Temple's bound with a proved gap for an open sawtooth chain of 7 triangles in the Hubbard model

The 15 sites have one orbital each, and the 21 bonds are 1–2–…–8, 1–9, 2–9, 2–10, 3–10, 3–11, 4–11, 4–12, 5–12, 5–13, 6–13, 6–14, 7–14, 7–15 and 8–15. The Hamiltonian is H = −Σ tᵢⱼhᵢⱼ + U Σ nᵢ↑nᵢ↓, where hᵢⱼ = Σσ (c†ᵢσ cⱼσ + h.c.) hops along a bond. The hopping tᵢⱼ is 1.5 on 2–3 and 6–7, and 1 on the other bonds, with U = 6.

With five electrons and total spin 1/2, this finite lattice model has 27,300 multiplets, with energies E₀ ≤ E₁ ≤ …. We bound E₀ from both sides, using only products of the Hamiltonian with vectors.

Bounds are rounded outwards: lower ones (including Temple's ρ) down, and upper ones (the mean energies) up. Differences and percentages come from the printed numbers.

Temple's inequality says that a state with mean energy m and variance σ² gives E₀ ≥ m − σ²/(ρ − m), provided that m < ρ ≤ E₁. It follows from ⟨(H − E₀)(H − ρ)⟩ ≥ 0. A Ritz value for E₁ is an upper bound, so it can't serve as ρ. But the repulsion is positive, so no level Eⱼ falls as U grows, and at U = 0 all are known. The one-electron levels are −3.3150, −3.0478, −2.2377, −1.4826, −0.9507, −0.4362, −0.0885, 1 (twice), 1.1410, 1.1427, 1.3161, 1.5909, 2.1349 and 2.2330. Listing their occupations from the lowest up, the free doublets begin:

level | occupations | energy
E₀ | 221 | −14.9633
E₁ | 2201 | −14.2082
E₂ | 212 | −14.1532
E₃ | 122 | −13.8860
E₄ | 22001 | −13.6763
E₅–E₆ | 2111 | −13.3981
E₇ | 220001 | −13.1618
E₈–E₉ | 1211 | −13.1309
E₁₀–E₁₁ | 21101 | −12.8662

The free E₁ gives ρ = −14.209, but at U = 6 the best trial state has m = −13.2229435, which is above it. So start from E₁₀ ≥ −12.867 and raise U in steps, with the start and the steps planned from the numerical low spectrum up to the final U. Eⱼ ≥ x means that at most j levels lie below x, so finding i of them in a window under x leaves at most j − i below the window, there and at all larger U. Residuals verify each value to 10⁻⁴ (2.3 s in all, without the planning).

U | known | eigenvalues found below that | conclusion
0.5 | E₁₀ ≥ −12.867 | −12.8864, −12.9008, −12.9473 | E₇ ≥ −12.948
1 | E₇ ≥ −12.948 | −12.9643, −12.9771 | E₅ ≥ −12.978
1.7 | E₅ ≥ −12.978 | −12.9966 | E₄ ≥ −12.997
2.5 | E₄ ≥ −12.997 | −13.0210 | E₃ ≥ −13.022
3.1 | E₃ ≥ −13.022 | −13.0466 | E₂ ≥ −13.047
3.6 | E₂ ≥ −13.047 | −13.0543 | E₁ ≥ −13.055

So ρ = −13.055 is valid at U = 6, whereas such a chain from E₇ or E₈ is estimated to end near −13.30. The trial states are Lanczos vectors grown from the free ground doublet, which has Σ⟨nᵢ↑nᵢ↓⟩ = 4×0.00687 + 2×0.09258 + 2×0.08159 + 2×0.04017 + 2×0.01442 + 2×0.00778 + 0.00724 = 0.50780, and so m ≈ −14.9633 + 6×0.50780. The tridiagonal matrix begins with −11.92, −1.01, 4.80, −0.83, 1.48 on its diagonal and 3.66, 4.44, 8.98, 4.54 beside it. Lehmann's bound is Temple's for the vector of the same Krylov space that makes it highest. Widths are shares of the 1.31 that m gains in all.

Lanczos steps | m ≥ E₀ | σ² | ρ − m | Temple | width | Lehmann | width
0 | −11.916 | 13.4 | −1.139 | no bound | – | no bound | –
1 | −13.032 | 1.67 | −0.023 | no bound | – | no bound | –
2 | −13.133 | 0.487 | 0.078 | −19.4 | 478% | −18.2 | 387%
3 | −13.197 | 0.172 | 0.142 | −14.41 | 93% | −14.07 | 67%
4 | −13.211 | 0.0626 | 0.156 | −13.62 | 31% | −13.48 | 21%
6 | −13.220 | 0.0133 | 0.165 | −13.301 | 6.2% | −13.266 | 3.5%
8 | −13.222 | 0.00369 | 0.167 | −13.245 | 1.8% | −13.233 | 0.84%
10 | −13.2227 | 0.000880 | 0.1677 | −13.2280 | 0.40% | −13.2252 | 0.19%
12 | −13.22289 | 0.000207 | 0.16789 | −13.2242 | 0.10% | −13.22355 | 0.050%
15 | −13.222934 | 0.000031 | 0.167934 | −13.22312 | 0.014% | −13.223020 | 0.0066%
20 | −13.2229435 | 0.0000023 | 0.1679435 | −13.222958 | 0.0011% | −13.222950 | 0.00050%

Taking E₀ ≈ −13.2229435, after four steps the upper bound is off by 0.012 and Temple's by 0.40. The inequality allows the admixed states to sit at ρ, 0.168 above E₀, while their typical excitation energy σ²/(m − E₀) is 0.0626/0.012 ≈ 5.2. The numerical E₁ ≈ −12.677 in place of ρ would narrow Temple's last bracket by a factor of 3.25. Temple's last bound is −13.222958, and Lehmann's best gives −13.222950 ≤ E₀ ≤ −13.2229435. This doublet is nondegenerate, with the next at least 0.1679435 higher.